Moment bounds for a ligand-centred triangle of three spin-1/2 ions, with a hole

The cluster has five orbitals and six electrons, with model parameters in eV:
- ions A, B and C: orbital d₁ at ε = −2; U = 5
- ligand L: orbitals x and y at ε = −6; U = 3, J = 0.6
Each atom has Σ εᵢnᵢ + U Σ nᵢ↑nᵢ↓, plus Kanamori's (U − 5J/2)nᵢnⱼ − 2J Sᵢ·Sⱼ + J(c†ᵢ↑c†ᵢ↓cⱼ↓cⱼ↑ + h.c.) for each pair of its orbitals. The hopping −t Σσ (c†ᵢσ cⱼσ + h.c.) has t = 0.8 for A(d₁)–L(x); t = −0.4 for B(d₁)–L(x) and C(d₁)–L(x); t = 0.69 for B(d₁)–L(y); t = −0.69 for C(d₁)–L(y).

E(S) is this finite model's lowest energy with total spin S, measured from −18 eV, the rounded minimum without hopping. Do high-degree operators on single atoms or bilinears between atoms give the better lower bound?

Bounds are rounded outwards (lower ones down, upper ones up). Gaps and percentages come from the printed numbers, and those marked ≤ are rounded up.

Writing n(s) for n electrons with spin s, the interacting atoms have these lowest energies at and near their fillings:
- A, B and C: 0(0) at 0; 1(1/2) at −2; 2(0) at 1
- L: 1(1/2) at −6; 2(0) at −9.6; 2(1) at −10.8; 3(1/2) at −12; 4(0) at −12

Without hopping, a lowest state has 1(1/2) on A, 1(1/2) on B, 1(1/2) on C and 3(1/2) on L, at −2 − 2 − 2 − 12. With it, numerical eigenvectors give E(0) ≤ −1.2065, E(1) ≤ −1.0398 and E(2) ≤ −0.2173. For certified lower bounds we minimize ⟨H⟩ over symmetric moments that make ⟨X†Y⟩ positive semidefinite for X and Y in one list for the whole cluster, in a state annihilated by Σnᵢ − 6, by the total Sᶻ − S and S⁺, and by operators that lead to an impossible sector. The list always has 1, c, c† and the bilinears within each atom.

One route adds the bilinears between atoms, which gives the D, Q and G conditions. The other makes each interacting atom's density matrix positive, and adds the spin-½ parts of its cubic operators c†cc and quintic ones c†c†ccc, with adjoints, in which just one orbital, a hopping one, appears an odd number of times. For example, with L's orbitals numbered in order, the commutator of c₁↑ with that atom's energy is −6c₁↑ + 3n₁↓c₁↑ + 1.2n₂↑c₁↑ + 1.8n₂↓c₁↑ − 0.6S⁻₂c₁↓ + 0.6c†₁↓c₂↓c₂↑. Spin dressing adds Sᶻc↑ + S⁻c↓, with an ion's spin and another atom's hopping electron.

constraints | moments for each S | seconds | E(0) ≥ | E(1) ≥ | E(2) ≥ | gap/|E(0)|
atomic density matrices | 65, 130, 130 | 0.2 | −3.388 | −2.766 | −0.2174 | 181%
those + cubic | 128, 256, 256 | 0.4 | −1.652 | −1.372 | −0.2174 | 37%
those + cubic + quintic | 176, 352, 352 | 0.8 | −1.560 | −1.353 | −0.2174 | 29%
DQG | 190, 465, 465 | 0.8 | −1.2470 | −1.0406 | −0.2174 | 3.4%
DQG + atomic density matrices | 194, 472, 472 | 1.9 | −1.2470 | −1.0406 | −0.2174 | 3.4%
both routes | 269, 622, 622 | 1.9 | −1.2470 | −1.0406 | −0.2174 | 3.4%
both + spin dressing | 461, 1045, 1045 | 5.7 | −1.2242 | −1.0406 | −0.2174 | 1.5%

For the singlet, which hopping takes down to −1.21 eV, the atomic route leaves 8.7 times the gap that DQG does. The trial states put the triplet 166.7 meV above the singlet, and the table proves at least 165.9 meV. These are some uncertified optimal moments for S = 0, each rounded on its own, where a hop is Σσ (c†c + h.c.).

mean of | first row | with cubic | DQG | last row | trial state, symmetrized
electrons in A(d₁) | 1.000 | 0.989 | 0.974 | 0.970 | 0.968
electrons in B(d₁) | 1.000 | 0.989 | 0.975 | 0.971 | 0.969
electrons in C(d₁) | 1.000 | 0.989 | 0.975 | 0.971 | 0.969
electrons in L(x) | 1.499 | 1.515 | 1.535 | 1.541 | 1.544
electrons in L(y) | 1.501 | 1.517 | 1.540 | 1.547 | 1.550
spin squared on A | 0.750 | 0.678 | 0.674 | 0.673 | 0.675
spin squared on B | 0.750 | 0.678 | 0.675 | 0.674 | 0.676
spin squared on C | 0.750 | 0.678 | 0.675 | 0.674 | 0.676
hop A(d₁)–L(x) | 1.415 | 1.052 | 0.880 | 0.879 | 0.865
hop B(d₁)–L(x) | −0.707 | −0.526 | −0.438 | −0.438 | −0.430
hop B(d₁)–L(y) | 1.224 | 0.908 | 0.756 | 0.755 | 0.743
hop C(d₁)–L(x) | −0.707 | −0.526 | −0.438 | −0.438 | −0.430
spin product of A and B | −0.251 | −0.228 | −0.221 | −0.226 | −0.229

Scaling every hopping changes the comparison as follows, leaving out S = 2 (within 1 meV throughout).

S | factor | E(S) ≤ | with cubic | gap | DQG | gap
0 | 0.25 | −0.0920 | −0.1441 | 57% | −0.0976 | 6.1%
0 | 0.5 | −0.3484 | −0.525 | 51% | −0.3659 | 5.0%
0 | 2 | −3.7206 | −4.415 | 19% | −3.7735 | 1.4%
0 | 4 | −10.2127 | −10.785 | 5.6% | −10.2377 | 0.24%
1 | 0.25 | −0.078532 | −0.1108 | 41% | −0.078545 | ≤0.02%
1 | 0.5 | −0.29887 | −0.426 | 43% | −0.29896 | 0.030%
1 | 2 | −3.1490 | −3.650 | 16% | −3.1517 | 0.086%
1 | 4 | −8.2838 | −8.786 | 6.1% | −8.2860 | 0.027%